The lowest σ level of charges 6 and −1 at R = 0.48, by local energies

In atomic units and in the 3D continuum, one electron has h = −∇²/2 − 6/r₁ + 1/r₂, with the two centres fixed 0.48 apart. Bound its lowest energy E.

Final and intermediate bounds are rounded outwards (lower ones down, upper ones up), with their coefficients and those of P rounded in the safe direction. Gaps come from the printed bounds.

1. One centre. Dropping 1/r₂ leaves an atom: E ≥ −6²/2 = −18.

2. Separation. Put ξ = (r₁ + r₂)/0.48, η = (r₂ − r₁)/0.48, x = (1 − η)/2 and ψ = (ξ + c)^σ·e^(βη − pξ)P(x), with σ = 2.4/(2p) − 1. Then hψ/ψ + 2p²/0.48² = (GP/P − f)/(2r₁r₂), where y = 1/(ξ + c),
f = σ[2pc + σ + 1 − 2(p(c² − 1) + cσ)y + (σ − 1)(c² − 1)y²] and GP = x(1 − x)(4(p² − β²)P + 4βP′ − P″) + (1 − 2x)((2β − 3.36)P − P′).
By Barta's inequality, P > 0 and GP ≥ P·max f prove that h is at least −2p²/R², with R the distance between the centres. P comes from the power series, and a polynomial is nonnegative on [0, 1] if its coefficients' running sums are.
At p = 1.365, σ = 2.4/2.73 − 1 ≈ −0.12088, and c = 1.04 gives f ≤ −0.4494 − 0.0034y + 0.0111y² ≤ −0.4483 for 0 < y ≤ 1/2.04.
With β = 1.3, P = 1 − 0.32x has GP + 0.4483P = 0.0083 + 0.008644x + 0.262972x² + 0.221728x³, with running sums 0.0083, 0.016944, 0.279916, 0.501644.
So E ≥ −2·1.365²/0.48² = −8281/512 ≥ −16.1739.
At p = 1.361, σ = 2.4/2.722 − 1 ≈ −0.11830, and c = 1.04 gives f ≤ −0.4391 − 0.0028y + 0.0108y² ≤ −0.4378 for 0 < y ≤ 1/2.04.
With β = 1.2, P = 1 − 0.523x + 0.071x² has GP + 0.4378P = 0.0008 + 0.0019946x + 0.064904268x² + 0.434394696x³ − 0.117099164x⁴, with running sums 0.0008, 0.0027946, 0.067698868, 0.502093564, 0.3849944.
So E ≥ −2·1.361²/0.48² ≥ −16.0792.
At p = 1.3572, σ = 2.4/2.7144 − 1 ≈ −0.11583, and c = 1.036 gives f ≤ −0.42812 − 0.00475y + 0.00948y² ≤ −0.42812 for 0 < y ≤ 1/2.036.
With β = 1.1, P = 1 − 0.7319x + 0.1748x² − 0.0441x³ has GP + 0.42812P = 0.00002 + 0.000270332x + 0.000172705216x² + 0.080359913312x³ − 0.073564055104x⁴ + 0.111483360576x⁵, with running sums 0.00002, 0.000290332, 0.000463037216, 0.080822950528, 0.007258895424, 0.118742256.
So E ≥ −2·1.3572²/0.48² ≥ −15.9896.

3. A trial state. Take e^(−1.4ξ)Y with Y = 1 + 1.6η + 1.3η² + 0.6η³. The volume element is (ξ² − η²)dξ dη. So for charges Z₁ and Z₂ and a decay rate w in ξ, ⟨h⟩ = 2⟨w²(ξ² − 1) + (1 − η²)Y′²/Y² − R(Z₁ + Z₂)ξ − R(Z₁ − Z₂)η⟩/(R²⟨ξ² − η²⟩), with separate averages over ξ and η. The weight e^(−2.8ξ) on ξ > 1 gives ⟨ξ⟩ = 19/14 and ⟨ξ²⟩ = 193/98. Also
Y² = 1 + 3.2η + 5.16η² + 5.36η³ + 3.61η⁴ + 1.56η⁵ + 0.36η⁶ and (1 − η²)Y′² = 2.56 + 8.32η + 9.96η² + 1.04η³ − 9.28η⁴ − 9.36η⁵ − 3.24η⁶.
The weight Y² has mean 12227/3500 on |η| < 1, and gives ⟨η⟩ = 24796/36681, ⟨η²⟩ = 20171/36681 and ⟨(1 − η²)Y′²/Y²⟩ = 12464/12227. So
⟨h⟩ ≈ 2(1.4²·0.969388 + 1.019383 − 2.4·1.357143 − 3.36·0.6759903)/(0.48²(1.969388 − 0.5499032)), and ⟨h⟩ ≤ −15.9553.

Result: −15.9896 ≤ E ≤ −15.9553. Relative to the trial state's total binding, 15.9553, the gaps are 12.8% (one centre), 1.4% (P of degree 1), 0.78% (P of degree 2) and 0.21% (P of degree 3). Numerical separation gives −15.9693 (uncertified), 0.0203 above the lower bound and 0.014 below the upper. At p = 1.3572, the best functions of ξ and η would have max f ≈ −0.428410 and min GP/P ≈ −0.425106 (uncertified), where the proof has −0.42812 for both.
With the centres' own energy −6/0.48, the total lies between −28.4896 and −28.4553, at least 10.4553 below the separated limit −18.

Second case. One electron has h = −∇²/2 − 6/r₁ + 1/r₂, with the two centres fixed 0.73 apart.

1. One centre. As in the last case.

2. Separation. Put ξ = (r₁ + r₂)/0.73, η = (r₂ − r₁)/0.73, x = (1 − η)/2 and ψ = (ξ + c)^σ·e^(βη − pξ)P(x), with σ = 3.65/(2p) − 1. Then hψ/ψ + 2p²/0.73² = (GP/P − f)/(2r₁r₂), where y = 1/(ξ + c),
f = σ[2pc + σ + 1 − 2(p(c² − 1) + cσ)y + (σ − 1)(c² − 1)y²] and GP = x(1 − x)(4(p² − β²)P + 4βP′ − P″) + (1 − 2x)((2β − 5.11)P − P′).
At p = 2.118, σ = 3.65/4.236 − 1 ≈ −0.13834, and c = 1.03 gives f ≤ −0.7227 − 0.0037y + 0.0096y² ≤ −0.7221 for 0 < y ≤ 1/2.03.
With β = 2.2, P = 1 has GP + 0.7221P = 0.0121 + 0.003696x + 1.416304x², with running sums 0.0121, 0.015796, 1.4321.
So E ≥ −2·2.118²/0.73² ≥ −16.8359.
At p = 2.108, σ = 3.65/4.216 − 1 ≈ −0.13425, and c = 1.03 gives f ≤ −0.6992 − 0.0026y + 0.0093y² ≤ −0.6982 for 0 < y ≤ 1/2.03.
With β = 2, P = 1 − 0.412x + 0.011x² has GP + 0.6982P = 0.0002 + 0.0003176x + 0.113015928x² + 0.599099488x³ − 0.019521216x⁴, with running sums 0.0002, 0.0005176, 0.113533528, 0.712633016, 0.6931118.
So E ≥ −2·2.108²/0.73² ≥ −16.6773.
At p = 2.107, σ = 3.65/4.214 − 1 ≈ −0.13384, and c = 1.03 gives f ≤ −0.6968 − 0.0025y + 0.0093y² ≤ −0.6957 for 0 < y ≤ 1/2.03.
With β = 2, P = 1 − 0.415x − 0.01x³ has GP + 0.6957P = 0.0007 − 0.0002695x + 0.00141866x² + 0.37362834x³ + 0.20022204x⁴ + 0.01757796x⁵, with running sums 0.0007, 0.0004305, 0.00184916, 0.3754775, 0.57569954, 0.5932775.
So E ≥ −2·2.107²/0.73² ≥ −16.6615.

3. A trial state. Take e^(−2.15ξ)Y with Y = 1 + 2.5η + 4η² + 2.6η³. The weight e^(−4.3ξ) on ξ > 1 gives ⟨ξ⟩ = 53/43 and ⟨ξ²⟩ = 2909/1849. Also
Y² = 1 + 5η + 14.25η² + 25.2η³ + 29η⁴ + 20.8η⁵ + 6.76η⁶ and (1 − η²)Y′² = 6.25 + 40η + 96.75η² + 84.8η³ − 42.16η⁴ − 124.8η⁵ − 60.84η⁶.
The weight Y² has mean 8761/700 on |η| < 1, and gives ⟨η⟩ = 20324/26283, ⟨η²⟩ = 50887/78849 and ⟨(1 − η²)Y′²/Y²⟩ = 74818/43805. So
⟨h⟩ ≈ 2(2.15²·0.573283 + 1.707979 − 3.65·1.232558 − 5.11·0.7732755)/(0.73²(1.573283 − 0.6453728)), and ⟨h⟩ ≤ −16.5518.

Result: −16.6615 ≤ E ≤ −16.5518. Relative to the trial state's total binding, 16.5518, the gaps are 8.7% (one centre), 1.7% (P of degree 0), 0.76% (P of degree 2) and 0.66% (P of degree 3). Numerical separation gives −16.6379 (uncertified). At p = 2.107, the best functions of ξ and η would have max f ≈ −0.69613 and min GP/P ≈ −0.69036 (uncertified), where the proof has −0.6957 for both.
With the centres' own energy −6/0.73, the total lies between −24.8807 and −24.7709, at least 6.7709 below the separated limit −18.

Third case. One electron has h = −∇²/2 − 6/r₁ + 1/r₂, with the two centres fixed 1.1 apart.

1. One centre. As in the last case.

2. Separation. Put ξ = (r₁ + r₂)/1.1, η = (r₂ − r₁)/1.1, x = (1 − η)/2 and ψ = (ξ + c)^σ·e^(βη − pξ)P(x), with σ = 5.5/(2p) − 1. Then hψ/ψ + 2p²/1.1² = (GP/P − f)/(2r₁r₂), where y = 1/(ξ + c),
f = σ[2pc + σ + 1 − 2(p(c² − 1) + cσ)y + (σ − 1)(c² − 1)y²] and GP = x(1 − x)(4(p² − β²)P + 4βP′ − P″) + (1 − 2x)((2β − 7.7)P − P′).
At p = 3.229, σ = 5.5/6.458 − 1 ≈ −0.14834, and c = 1.021 gives f ≤ −1.1044 − 0.0042y + 0.0073y² ≤ −1.1044 for 0 < y ≤ 1/2.021.
With β = 3.3, P = 1 has GP + 1.1044P = 0.0044 + 0.345764x + 1.854236x², with running sums 0.0044, 0.350164, 2.2044.
So E ≥ −2·3.229²/1.1² ≥ −17.2338.
At p = 3.217, σ = 5.5/6.434 − 1 ≈ −0.14517, and c = 1.02 gives f ≤ −1.0767 − 0.0052y + 0.0068y² ≤ −1.0767 for 0 < y ≤ 1/2.02.
With β = 3.2, P = 1 − 0.2233x − 0.0547x² has GP + 1.0767P = 0.00017889x + 0.0275602152x² + 1.3316696216x³ + 0.0238686732x⁴, with running sums 0, 0.00017889, 0.0277391052, 1.3594087268, 1.3832774.
So E ≥ −2·3.217²/1.1² ≥ −17.1060.

3. A trial state. Take e^(−3.3ξ)Y with Y = 1 + 2.3η + 5η² + 11η³ + 8η⁴. The weight e^(−6.6ξ) on ξ > 1 gives ⟨ξ⟩ = 38/33 and ⟨ξ²⟩ = 1469/1089. Also
Y² = 1 + 4.6η + 15.29η² + 45η³ + 91.6η⁴ + 146.8η⁵ + 201η⁶ + 176η⁷ + 64η⁸ and (1 − η²)Y′² = 5.29 + 46η + 246.51η² + 761.2η³ + 1477.2η⁴ + 1304.8η⁵ − 705η⁶ − 2112η⁷ − 1024η⁸.
The weight Y² has mean 15181/252 on |η| < 1, and gives ⟨η⟩ = 64336/75905, ⟨η²⟩ ≈ 0.7408206 and ⟨(1 − η²)Y′²/Y²⟩ = 12482/4465. So
⟨h⟩ ≈ 2(3.3²·0.348944 + 2.795521 − 5.5·1.151515 − 7.7·0.8475858)/(1.1²(1.348944 − 0.7408206)), and ⟨h⟩ ≤ −17.0262.

Result: −17.1060 ≤ E ≤ −17.0262. Relative to the trial state's total binding, 17.0262, the gaps are 5.7% (one centre), 1.2% (P of degree 0) and 0.47% (P of degree 2). Numerical separation gives −17.0922 (uncertified). At p = 3.217, the best functions of ξ and η would have max f ≈ −1.07776 and min GP/P ≈ −1.07272 (uncertified), where the proof has −1.0767 for both.
With the centres' own energy −6/1.1, the total lies between −22.5606 and −22.4807, at least 4.4807 below the separated limit −18.